Glauber dynamics of the Ising model with mixed couplings on the square bilayer

Every site of the square bilayer (each site has 4 in-plane bonds and 1 interlayer bond) has a spin + or −. A configuration's weight has a factor 3/2 per in-plane bond with equal spins and 1/2 per interlayer bond with equal spins. At rate 1 each site is redrawn given the rest. Bound the generator's least nonzero decay rate Δ, for all large periodic systems whose sides are multiples of 6 cells.

All bounds and ranges are rounded outwards (lower limits down, upper ones up). The percentage width comes from the printed bounds.

Dobrushin's bound. A one-site difference between two coupled copies heals at rate 1. It spreads to a neighbour no faster than its influence, the total variation by which it changes that neighbour's law. So Δ ≥ 1 − Σ influence. Throughout, outside neighbours are treated as independent, even if shared or adjacent, which only adds cases. A site's law, as one neighbour (the partner) changes, with one row for each value of its odds:
other neighbours | odds +:− without the partner | P(+) if the partner is +, − | influence (decimals rounded up)
in-plane bond:
in-plane +++, interlayer + | 27:16 | 81/113, 9/17 | 360/1921
in-plane +++, interlayer − | 27:4 | 81/89, 9/11 | 90/979
in-plane ++−, interlayer + | 3:4 | 9/17, 1/3 | 10/51
in-plane ++−, interlayer − | 3:1 | 9/11, 2/3 | 5/33
in-plane +−−, interlayer + | 1:3 | 1/3, 2/11 | 5/33
in-plane +−−, interlayer − | 4:3 | 2/3, 8/17 | 10/51
in-plane −−−, interlayer + | 4:27 | 2/11, 8/89 | 90/979
in-plane −−−, interlayer − | 16:27 | 8/17, 32/113 | 360/1921
interlayer bond:
in-plane ++++ | 81:16 | 81/113, 81/89 | 0.1933
in-plane +++− | 9:4 | 9/17, 9/11 | 54/187
in-plane ++−− | 1:1 | 1/3, 2/3 | 1/3
in-plane +−−− | 4:9 | 2/11, 8/17 | 54/187
in-plane −−−− | 16:81 | 8/89, 32/113 | 0.1933
Here 1 − (4·10/51 + 1·1/3) is −2/17, so it fails.

Pairs. Minus the generator is a sum H of projectors hₓ = 1 − (conditional average over site x), which commute unless adjacent, so H² ≥ H + Σ{h,h′} over bonds. Also {h,h′} ≥ −c(h + h′), with c the two sites' maximal correlation given the rest. The largest distinct values:
bond | their odds without each other | joint weights | c²
in-plane | 3:4, 3:4 | [[9,8], [8,16]] | 80²/(17·24·17·24) = 100/2601
interlayer | 1:1, 1:1 | [[1,2], [2,1]] | 3²/(3·3·3·3) = 1/9
So the largest c on each bond equals the largest influence, and this gains nothing on Dobrushin.

Clusters. A semidefinite program shares the products in H² among the bonds and the connected sets of k sites, so that each set's Σb{h,h′} + Σah is ≥ 0 for every boundary. Then Δ ≥ 1 − Σa, summed over the sets that contain a site.
k | shapes | boundary cases | Δ ≥ (each a constant) | Δ ≥ (each a depends on the neighbours) | unknowns in the latter | seconds
2 | 2 | 51 | fails (≈ −0.12) | fails (≈ −0.014) | 26 | 0.03
3 | 2 | 427 | fails (≈ −0.059) | 0.0103 | 107 | 0.6
4 | 7 | 4042 | fails (≈ −0.019) | 0.0308 | 299 | 41
Without the positive products of non-neighbours, k = 4 gives 0.0198.

Upper bound. Δ ≤ ⟨H²⟩/⟨H⟩ for any test function. Take Σεₓuₓ, with u = 1, −1 on +, − and ε changing sign across interlayer bonds only. With dₓ = hₓuₓ, the ratio is 1 + 2Σ_bonds Re(ε*ε′)⟨dd′⟩/Σ_sites |ε|²⟨d²⟩. Each average lies between its extremes over all boundary conditions of a surrounding patch:
patch | ⟨d²⟩ | ⟨dd′⟩ in-plane | ⟨dd′⟩ interlayer | Δ ≤
10 sites (0.02 s) | 0.532 to 0.832 | −0.149 to −0.065 | 0.134 to 0.249 | 0.527
14 sites (0.03 s) | 0.577 to 0.777 | −0.138 to −0.073 | 0.146 to 0.236 | 0.437
20 sites (0.6 s) | 0.607 to 0.762 | −0.122 to −0.084 | 0.162 to 0.222 | 0.347
Per cell, the last is 1 + (−8·0.084 − 2·0.162)/(2·0.762). So 0.0308 ≤ Δ ≤ 0.347, a width of 91% of the upper bound.